Closed-walk bounds for the Kitaev model on a 1/6-depleted honeycomb lattice, K = (3, 1, 1, 3)

Spins 1/2, with their three Pauli matrices Γ, sit on an infinite honeycomb lattice with 1/6 of its sites removed. Its 2D cell has ten sites (A1 to A4, B1, B2, C1 to C4), and A3(1,0) is A3 shifted by (1,0) cells. Each cell's twelve bonds form four symmetry classes:
class 1, K₁ = 3: A1–B1, A2–B1, A3–B2, A4–B2 (making three-site paths)
class 2, K₂ = 1: C1–C2, C3–C4 (making dimers)
class 3, K₃ = 1: A1–A3(1,0), A2–A4(1,1) (making dimers)
class 4, K₄ = 3: A1–C1, A2–C3, A3–C2, A4–C4(0,−1) (making dimers)
A site uses a different Γ for each of its bonds in H = Σ K ΓᵢΓⱼ. Bound the ground-state energy per site, e, without assuming a flux sector.

Bounds are rounded outwards (lower ones down, upper ones up). Gaps come from the printed bounds.

Kitaev's mapping turns H into free Majorana fermions with conserved bond signs uᵢⱼ = −uⱼᵢ = ±1. For the best signs, e = −⟨|ε|⟩/2, averaged over the eigenvalues ε of Mᵢⱼ = iKuᵢⱼ. Row sums show |ε| ≤ 7. The moments μₙ = ⟨εⁿ⟩ count closed walks, and odd loops cancel against their reverses. Let w₁ be the mean product of iu around these loops, from −1 (π flux) to 1:
w₁: A1–C1–C2–A3–B2–A4–C4(0,−1)–C3(0,−1)–A2(0,−1)–A4(1,0)–B2(1,0)–A3(1,0), two dodecagons a cell
With ΣK² = 19 at A1, 18 at B1 and 10 at C1,
  μ₂ = 76/5
  μ₄ = 368
  μ₆ = 50494/5
  μ₈ = 1466824/5
  μ₁₀ = 43879756/5
  μ₁₂ = 1336371754/5 + (157464/5)w₁
  μ₁₄ = 41216851696/5 + (20942712/5)w₁
  μ₁₆ = 256743375560 + 335713248w₁

Cauchy–Schwarz gives e ≥ −√μ₂/2 ≥ −1.9494. An even polynomial that touches t = |ε| from above at 2 and 5 uses more:
  5900 + 2211t² − 68t⁴ + t⁶ − 6860t = (t − 2)²(t − 5)²(59 + 14t + t²) ≥ 0.
Averaging gives 6860⟨|ε|⟩ ≤ 24582 for any flux. So e ≥ −12291/6860 > −1.7917.

For a trial sector, take u = 1 along each bond as listed, but −1 on A1–A3(1,0), repeated in every cell. Then w₁ = −1, and this sector has μ₄ = 368 and μ₆ = 50494/5. Hölder's inequality gives e ≤ −√(μ₂³/μ₄)/2 ≤ −1.5445, and polynomials under |ε| of degree 8, 12, 16, 20 and 60 give −1.6655, −1.6833, −1.6894, −1.6924 and −1.7122. An uncertified band sum is −1.7136.

Any even polynomial above |ε| on [0, 7] bounds e from below once every loop is given its worst flux. A linear program picks one of each degree, and Sturm's theorem checks it. The last two columns describe the uncertified optimum.
degree | loop types | e ≥ | relative gap to −1.7122 | touches at t | w₁
2 | 0 | −1.9494 | 14% | 3.9 | –
4 | 0 | −1.8654 | 8.9% | 3.3, 7.0 | –
6 | 0 | −1.7853 | 4.3% | 2.2, 5.3 | –
8 | 0 | −1.7751 | 3.7% | 2.0, 5.1, 7.0 | –
10 | 0 | −1.7506 | 2.2% | 1.3, 3.8, 5.5 | –
12 | 1 | −1.7444 | 1.9% | 1.2, 3.6, 5.5, 7.0 | −1
14 | 1 | −1.7290 | 0.98% | 0.7, 3.1, 4.9, 5.7 | −1
16 | 1 | −1.7268 | 0.85% | 0.7, 3.0, 4.8, 5.6, 7.0 | −1
18 | 2 | −1.7214 | 0.54% | 0.6, 2.9, 4.0, 5.2, 5.7 | 1
20 | 3 | −1.7202 | 0.47% | 0.5, 2.8, 3.8, 5.2, 5.7, 7.0 | 1

The best lower bound is the table's entry for degree 20, from a separate polynomial that isn't printed. So −1.7202 ≤ e ≤ −1.7122. The 0.008 between the bounds is too wide for this energy argument to fix the sign of w₁.